# A lower bound from local energies: 4 electrons in 5 orbitals of borirene

Borirene (C₂H₃B, SMILES B1C=C1, with its heavy atoms numbered from the left). Bond lengths in Å: B–C2, B–C3 1.48; C2–C3 1.35; C3–H6 1.07. We keep 4 electrons in 5 atom-centred combinations of RHF/cc-pVDZ orbitals, and freeze the other 16. They are 1 = sp(C3→H6), 2 = s(H6), 3 = p(B), 4 = p(C2), 5 = p(C3). Only the Coulomb integrals (pp|qq) and the larger exchange integrals (pq|pq) are kept, and the mean field of the others is included in h.

H = Σ h_pq E_pq + ½ Σ (pq|rs) (E_pq E_rs − δ_qr E_ps), where E_pq = a†_p↑ a_q↑ + a†_p↓ a_q↓. It is defined by these rounded integrals, in units of 10 millihartree, with h_pq = h_qp and (pq|rs) = (qp|rs) = (rs|pq). Any others are zero.
h11 = −187, h22 = −142, h33 = −94, h44 = −120, h55 = −167, h12 = −43, h34 = −10, h35 = −10, h45 = −14
(11|11) = 84, (11|22) = 51, (11|33) = 27, (11|44) = 30, (11|55) = 63, (22|22) = 80, (22|33) = 19, (22|44) = 22, (22|55) = 38, (33|33) = 51, (33|44) = 30, (33|55) = 30, (44|44) = 63, (44|55) = 33, (55|55) = 63
(15|15) = 7

Proved bounds are rounded outwards, and the gaps between them come from the printed numbers. Means, estimates and other approximate numbers below are rounded one at a time, so a list of them can miss its exact total in the last digit, and one that shows as zero may just be small. The bounds and gains that are used to compare choices come from unrounded coefficients, so a proof with rounded ones can differ from them. Choices that are combined are tuned again together, so their gains do not simply add.

The aim is to bound the lowest energy E with two up and two down electrons from below, using only a guess at the sizes of the ground state's amplitudes.

## A trial state

For an upper bound use a Gutzwiller state ψ. Start from the determinant with these molecular orbitals, given as unnormalized combinations of orbitals 1 to 5:
two electrons in each of (20, 17, 0, 0, 0) and (0, 0, 3, 5, 5)
Expand it in occupations of the original orbitals, and multiply each term by g_p for every doubly occupied p, with g = (0.85, 0.85, 0.8, 0.65, 0.65).
Let z1 be the number of electrons in orbital 1 minus one, m1 its up electrons minus its down electrons, and so on. Summing exactly over the determinants of ψ gives, after rounding,
⟨z⟩ ≈ (0.14, −0.14, −0.63, −0.18, −0.18)
⟨z²⟩ ≈ (0.43, 0.43, 0.67, 0.38, 0.38)
The off-diagonal elements of h contribute −126.698 to its energy and the rest of H −358.487, both rounded up, so E ≤ −485.18.

## One square for each pair of determinants

Choose any positive number u_I for each determinant I. If H connects I and J by the element t, take the vector v = u_J |I⟩ ± u_I |J⟩, with the sign of t. The nonnegative operator |t| v v†/(u_I u_J) has that same element, and has |t| u_J/u_I and |t| u_I/u_J on its diagonal. Subtracting one of these for every such pair leaves a diagonal operator, with the values
e_I = H_II − Σ_J |H_IJ| u_J/u_I, summed over J ≠ I.
So E is at least the lowest of these local energies, which is Barta's inequality. The off-diagonal elements of H are the h_pq, for an electron that moves between p and q, and the exchange integrals (pq|pq), for two opposite spins that change places or a pair that moves. Measure the local energies from −386, the lowest H_II, and write a determinant by what each orbital holds.

Taking every u = 1 gives Gershgorin's bound.

The lowest local energies are those of these determinants, and of any with the same sum:
|↑↓0↓↑⟩: 0 − 2·43 − 2·14 − 2·10 = −134
|↑↓0↑↓⟩: 7 − 2·43 − 2·14 − 2·10 − 7 = −134
|200↑↓⟩: 21 − 2·43 − 2·14 − 2·10 = −113
So E ≥ −386 − 134 = −520. The mean local energy, weighted by u², is about −45.40.
That mean is the energy of u itself when the signs are ignored, so no choice of u can give a bound above it.

## Improving the guess

Raising u for a determinant raises its own local energy and lowers its neighbours'. So u should grow where the local energy is lowest. Take u to be a product of factors g^f, like a Jastrow factor, where each f is a simple function of the occupations. These are the families to try:
- each orbital's charge: z1, z2, z3, z4, z5
- Gutzwiller factors: z1², z2², z3², z4², z5²
- spins across the strong hops: m1 m2, m4 m5
- charges across the strong hops: z1 z2, z4 z5
- both ends of a strong hop charged: z1² z2², z4² z5²
- other pairs of charges: z1 z4, z1 z5, z2 z5, z3 z4, z3 z5
- other coupled spins: m1 m5, m3 m4, m3 m5
A family is promising if it accounts for much of the variation in the local energy. So each round shows the share of its variance, weighted by u², that a least-squares fit gains from the family. But the bound depends only on the lowest local energies, so a family helps only if it tells those determinants from their neighbours. The last column is the lowest local energy with that family added, when all the g are tuned to make it highest (computed, not proved). We take the best by that column, for up to four rounds. After each choice we tune the g with a preference for values near 1, round them, and then adjust them in steps of 0.01 to raise the bound. That preference, as well as the rounding, can leave the bound below the value in the table.

## Round 1

| family | share of the variance | lowest local energy |
| --- | --- | --- |
| each orbital's charge | 23% | −124.7 |
| Gutzwiller factors | 17% | −116.8 |
| spins across the strong hops | 30% | −117.0 |
| charges across the strong hops | 34% | −122.2 |
| both ends of a strong hop charged | 5% | −120.4 |
| other pairs of charges | 8% | −134.0 |
| other coupled spins | 6% | −128.0 |

Take Gutzwiller factors. Tuning, rounding and adjusting the g gives
u = 0.97^(z1²) · 0.98^(z2²) · 1.19^(z3²) · 0.82^(z4²) · 0.9^(z5²)

The lowest local energies are those of these determinants, and of any with the same sum, where the ratios are shown rounded:
|↑↓0↑↓⟩: 7 − 86·0.9506 − 28·0.7380 − 10·0.7563 − 7·1.0000 − 10·0.6891 ≈ −116.87
|20↑↓0⟩: 26 − 86·1.05197 − 20·0.97580 − 10·1.32222 − 14·0.91111 − 7·1.00000 ≈ −116.96
|20020⟩: 39 − 86·1.052 − 28·1.355 − 20·1.025 − 7·1.000 ≈ −116.91
So E ≥ −386 − 116.97 = −502.97. The mean local energy, weighted by u², is about −46.92.

## Round 2

| family | share of the variance | lowest local energy |
| --- | --- | --- |
| each orbital's charge | 27% | −109.2 |
| spins across the strong hops | 22% | −116.8 |
| charges across the strong hops | 49% | −111.9 |
| both ends of a strong hop charged | 5% | −116.8 |
| other pairs of charges | 5% | −106.5 |
| other coupled spins | 8% | −116.8 |

Take other pairs of charges. Tuning, rounding and adjusting the g gives
u = 0.95^(z1²) · 0.94^(z2²) · 1.49^(z3²) · 0.86^(z4²) · 0.78^(z5²) · 0.96^(z1 z4) · 1.3^(z1 z5) · 1.52^(z2 z5) · 1.74^(z3 z4) · 1.6^(z3 z5)

The lowest local energies are those of these determinants, and of any with the same sum, where the ratios are shown rounded:
|↑↓↓0↑⟩: 17 − 43·0.93021 − 43·0.85728 − 10·1.73256 − 14·0.90698 − 10·1.26389 − 10·0.41746 ≈ −106.70
|↑↓↑0↓⟩: 24 − 43·0.93021 − 43·0.85728 − 10·1.73256 − 14·0.90698 − 10·1.26389 − 7·1.00000 − 10·0.41746 ≈ −106.70
|20002⟩: 63 − 86·1.25696 − 28·1.53868 − 20·0.92510 ≈ −106.68
So E ≥ −386 − 106.7 = −492.7. The mean local energy, weighted by u², is about −33.65.

## Round 3

| family | share of the variance | lowest local energy |
| --- | --- | --- |
| each orbital's charge | 41% | −101.7 |
| spins across the strong hops | 12% | −106.5 |
| charges across the strong hops | 41% | −106.2 |
| both ends of a strong hop charged | 2% | −106.5 |
| other coupled spins | 5% | −106.5 |

Take each orbital's charge. Tuning, rounding and adjusting the g gives
u = 0.98^(z1²) · 0.84^(z2²) · 0.95^(z3²) · 0.76^(z4²) · 0.89^(z5²) · 0.99^(z1 z4) · 1.69^(z1 z5) · 1.87^(z2 z5) · 0.99^(z3 z4) · 1.14^(z3 z5) · 1.33^(z1) · 1.17^(z2) · 0.67^(z3) · 0.91^(z4) · 1.07^(z5)

The lowest local energies are those of these determinants, and of any with the same sum, where the ratios are shown rounded:
|200↑↓⟩: 21 − 86·1.0686 − 14·0.7256 − 14·0.6305 − 10·0.6491 − 10·0.5950 ≈ −102.33
|20↑↓0⟩: 26 − 86·0.9658 − 10·1.5406 − 14·0.9166 − 10·1.1179 − 10·0.4758 − 7·0.1851 ≈ −102.53
|20020⟩: 39 − 86·0.9755 − 28·1.3781 − 20·0.8945 − 7·0.1453 ≈ −102.39
So E ≥ −386 − 102.53 = −488.53. The mean local energy, weighted by u², is about −58.76.

## Round 4

| family | share of the variance | lowest local energy |
| --- | --- | --- |
| spins across the strong hops | 28% | −101.7 |
| charges across the strong hops | 0% | −101.7 |
| both ends of a strong hop charged | 1% | −101.7 |
| other coupled spins | 10% | −101.7 |

None of these beats the previous table's best by more than 2 millihartree, so stop.

## Where the slack is

The bound is about 3.35 below the upper bound. In ψ the squares account for 1.67 of that, and local energies above the lowest for 1.68. A perfect u would give about −485.55 (computed, not proved), which is the lowest energy if every off-diagonal element of H is made negative. That is E itself, to these digits, so the fermions' signs cost nothing here.

## Result

So −488.53 ≤ E ≤ −485.18 is proved for this Hamiltonian. The window is 3.35 wide (about 34 millihartree). Diagonalizing in floating point gives E ≈ −485.55, which isn't part of the proof.

# The same method for 4 electrons in 5 orbitals of borirene with its C2–C3 bond stretched to 2.00 Å

Borirene (C₂H₃B, SMILES B1C=C1, with its heavy atoms numbered from the left), with its C2–C3 bond stretched from 1.35 to 2.00 Å. Bond lengths in Å: B–C2, B–C3 1.47; C3–H6 1.07. We keep 4 electrons in 5 atom-centred combinations of RHF/cc-pVDZ orbitals, and freeze the other 16. They are 1 = sp(C3→H6), 2 = s(H6), 3 = p(B), 4 = p(C2), 5 = p(C3). Only the Coulomb integrals (pp|qq) and the larger exchange integrals (pq|pq) are kept, and the mean field of the others is included in h.

H = Σ h_pq E_pq + ½ Σ (pq|rs) (E_pq E_rs − δ_qr E_ps), where E_pq = a†_p↑ a_q↑ + a†_p↓ a_q↓. It is defined by these rounded integrals, in units of 10 millihartree, with h_pq = h_qp and (pq|rs) = (qp|rs) = (rs|pq). Any others are zero.
h11 = −184, h22 = −141, h33 = −98, h44 = −104, h55 = −160, h12 = −42, h34 = −12, h35 = −12, h45 = −3
(11|11) = 84, (11|22) = 52, (11|33) = 27, (11|44) = 24, (11|55) = 62, (22|22) = 82, (22|33) = 20, (22|44) = 20, (22|55) = 38, (33|33) = 50, (33|44) = 30, (33|55) = 30, (44|44) = 61, (44|55) = 25, (55|55) = 61
(15|15) = 7

The aim is to bound the lowest energy E with two up and two down electrons from below, using only a guess at the sizes of the ground state's amplitudes.

## A trial state

For an upper bound use a Gutzwiller state ψ. Start from the determinant with these molecular orbitals, given as unnormalized combinations of orbitals 1 to 5:
two electrons in each of (5, 4, 0, 0, 0) and (0, 0, 7, 10, 10)
Expand it in occupations of the original orbitals, and multiply each term by g_p for every doubly occupied p, with g = (0.8, 0.9, 1, 0.4, 0.4).
Summing exactly over the determinants of ψ gives, after rounding,
⟨z⟩ ≈ (0.14, −0.14, −0.46, −0.27, −0.27)
⟨z²⟩ ≈ (0.43, 0.43, 0.57, 0.34, 0.34)
The off-diagonal elements of h contribute −113.65 to its energy and the rest of H −349.05, both rounded up, so E ≤ −462.70.

## One square for each pair of determinants

The off-diagonal elements of H are the h_pq, for an electron that moves between p and q, and the exchange integrals (pq|pq), for two opposite spins that change places or a pair that moves. Measure the local energies from −375, the lowest H_II, and write a determinant by what each orbital holds.

Taking every u = 1 gives Gershgorin's bound.

The lowest local energies are those of these determinants, and of any with the same sum:
|↑↓0↓↑⟩: 0 − 2·42 − 2·12 − 2·3 = −114
|↑↓0↑↓⟩: 7 − 2·42 − 2·12 − 7 − 2·3 = −114
|20↑↓0⟩: 21 − 2·42 − 3·12 − 7 − 3 = −109
So E ≥ −375 − 114 = −489. The mean local energy, weighted by u², is about −36.68.

## Improving the guess

Take u to be a product of factors g^f, like a Jastrow factor, where each f is a simple function of the occupations. These are the families to try:
- each orbital's charge: z1, z2, z3, z4, z5
- Gutzwiller factors: z1², z2², z3², z4², z5²
- spins across the strong hops: m1 m2
- charges across the strong hops: z1 z2
- both ends of a strong hop charged: z1² z2²
- other pairs of charges: z1 z3, z1 z5, z2 z5, z3 z4, z3 z5
- other coupled spins: m1 m5, m3 m4, m3 m5, m4 m5
The last column is the lowest local energy with that family added, when all the g are tuned to make it highest (computed, not proved).

## Round 1

| family | share of the variance | lowest local energy |
| --- | --- | --- |
| each orbital's charge | 21% | −110.2 |
| Gutzwiller factors | 18% | −105.3 |
| spins across the strong hops | 26% | −111.5 |
| charges across the strong hops | 32% | −111.7 |
| both ends of a strong hop charged | 4% | −111.5 |
| other pairs of charges | 12% | −114.0 |
| other coupled spins | 14% | −104.7 |

Take other coupled spins. Tuning, rounding and adjusting the g gives
u = 1.02^(m1 m5) · 0.71^(m3 m4) · 0.73^(m3 m5) · 0.57^(m4 m5)

The lowest local energies are those of these determinants, and of any with the same sum, where the ratios are shown rounded:
|20↑↓0⟩: 21 − 91·1.0000 − 24·0.7100 − 12·1.2456 − 3·0.9726 ≈ −104.91
|↑↓↑0↓⟩: 21 − 84·1.0200 − 24·0.7446 − 12·1.2807 − 7·0.5329 − 3·1.0487 ≈ −104.80
|20200⟩: 53 − 91·1.0000 − 24·1.4085 − 24·1.3699 ≈ −104.68
So E ≥ −375 − 104.91 = −479.91. The mean local energy, weighted by u², is about −42.97.

## Round 2

| family | share of the variance | lowest local energy |
| --- | --- | --- |
| each orbital's charge | 42% | −101.4 |
| Gutzwiller factors | 29% | −103.7 |
| spins across the strong hops | 26% | −104.6 |
| charges across the strong hops | 34% | −104.7 |
| both ends of a strong hop charged | 11% | −104.6 |
| other pairs of charges | 13% | −101.1 |

Take other pairs of charges. Tuning, rounding and adjusting the g gives
u = 1.03^(m1 m5) · 0.63^(m3 m4) · 0.53^(m3 m5) · 0.42^(m4 m5) · 0.97^(z1 z3) · 1.15^(z1 z5) · 1.21^(z2 z5) · 0.95^(z3 z4) · 0.84^(z3 z5)

The lowest local energies are those of these determinants, and of any with the same sum, where the ratios are shown rounded:
|↑↓0↓↑⟩: 0 − 42·1.0009 − 42·0.9417 − 12·0.7925 − 12·0.6472 − 3·0.4612 − 3·0.3606 ≈ −101.33
|↑↓0↑↓⟩: 7 − 42·1.062 − 42·0.999 − 12·0.792 − 12·0.687 − 3·0.489 − 7·0.176 − 3·0.383 ≈ −101.16
|↑↓↑↓0⟩: 21 − 42·1.0522 − 42·0.9504 − 12·1.5450 − 12·0.7895 − 12·0.5571 − 3·1.1541 ≈ −101.27
So E ≥ −375 − 101.34 = −476.34. The mean local energy, weighted by u², is about −43.08.

## Round 3

| family | share of the variance | lowest local energy |
| --- | --- | --- |
| each orbital's charge | 63% | −100.8 |
| Gutzwiller factors | 26% | −93.7 |
| spins across the strong hops | 24% | −93.9 |
| charges across the strong hops | 30% | −94.1 |
| both ends of a strong hop charged | 9% | −94.0 |

Take Gutzwiller factors. Tuning, rounding and adjusting the g gives
u = 1.03^(m1 m5) · 0.73^(m3 m4) · 0.63^(m3 m5) · 0.49^(m4 m5) · 0.96^(z1 z3) · 1.23^(z1 z5) · 1.47^(z2 z5) · 1.04^(z3 z4) · 0.84^(z3 z5) · 0.88^(z1²) · 1.03^(z2²) · 0.95^(z3²) · 0.99^(z4²) · 0.95^(z5²)

The lowest local energies are those of these determinants, and of any with the same sum, where the ratios are shown rounded:
|20↑↓0⟩: 21 − 84·0.92314 − 12·1.29850 − 12·0.75447 − 12·0.57764 − 7·0.46277 − 3·1.01037 ≈ −94.38
|↑↓↑↓0⟩: 21 − 42·1.0833 − 42·0.7584 − 12·1.5345 − 12·0.7859 − 12·0.5545 − 3·1.1723 ≈ −94.37
|↑↓020⟩: 43 − 42·1.1284 − 24·1.8033 − 42·0.7281 − 3·2.7672 − 3·2.6083 ≈ −94.38
So E ≥ −375 − 94.39 = −469.39. The mean local energy, weighted by u², is about −39.88.

## Round 4

| family | share of the variance | lowest local energy |
| --- | --- | --- |
| each orbital's charge | 45% | −88.6 |
| spins across the strong hops | 0% | −93.7 |
| charges across the strong hops | 42% | −93.5 |
| both ends of a strong hop charged | 0% | −93.7 |

Take each orbital's charge. Tuning, rounding and adjusting the g gives
u = 1.03^(m1 m5) · 0.71^(m3 m4) · 0.42^(m3 m5) · 0.49^(m4 m5) · 0.97^(z1 z3) · 1.3^(z1 z5) · 1.49^(z2 z5) · 0.85^(z3 z4) · 0.72^(z3 z5) · 0.97^(z1²) · 0.86^(z2²) · 1.01^(z3²) · 0.79^(z4²) · 1.15^(z5²) · 1.39^(z1) · 1.2^(z2) · 0.77^(z3) · 0.93^(z4) · 0.82^(z5)

The lowest local energies are those of these determinants, and of any with the same sum, where the ratios are shown rounded:
|↑↓0↓↑⟩: 0 − 42·0.9672 − 42·0.6782 − 12·0.7555 − 12·0.7164 − 3·0.4499 − 3·0.4152 ≈ −89.36
|↑↓↓0↑⟩: 14 − 42·0.9381 − 42·0.6992 − 12·1.3235 − 12·0.7267 − 12·0.5954 − 3·0.9482 ≈ −89.36
|20↑↓0⟩: 21 − 84·0.9029 − 12·1.2190 − 12·0.7434 − 12·0.5975 − 3·0.8934 − 7·0.1568 ≈ −89.34
So E ≥ −375 − 89.37 = −464.37. The mean local energy, weighted by u², is about −61.14.

## Where the slack is

The bound is about 1.67 below the upper bound. In ψ the squares account for 0.78 of that, and local energies above the lowest for 0.89. A perfect u would give about −463.18 (computed, not proved), which is the lowest energy if every off-diagonal element of H is made negative. That is E itself, to these digits, so the fermions' signs cost nothing here.

## Result

So −464.37 ≤ E ≤ −462.70 is proved for this Hamiltonian. The window is 1.67 wide (about 17 millihartree). Diagonalizing in floating point gives E ≈ −463.18, which isn't part of the proof.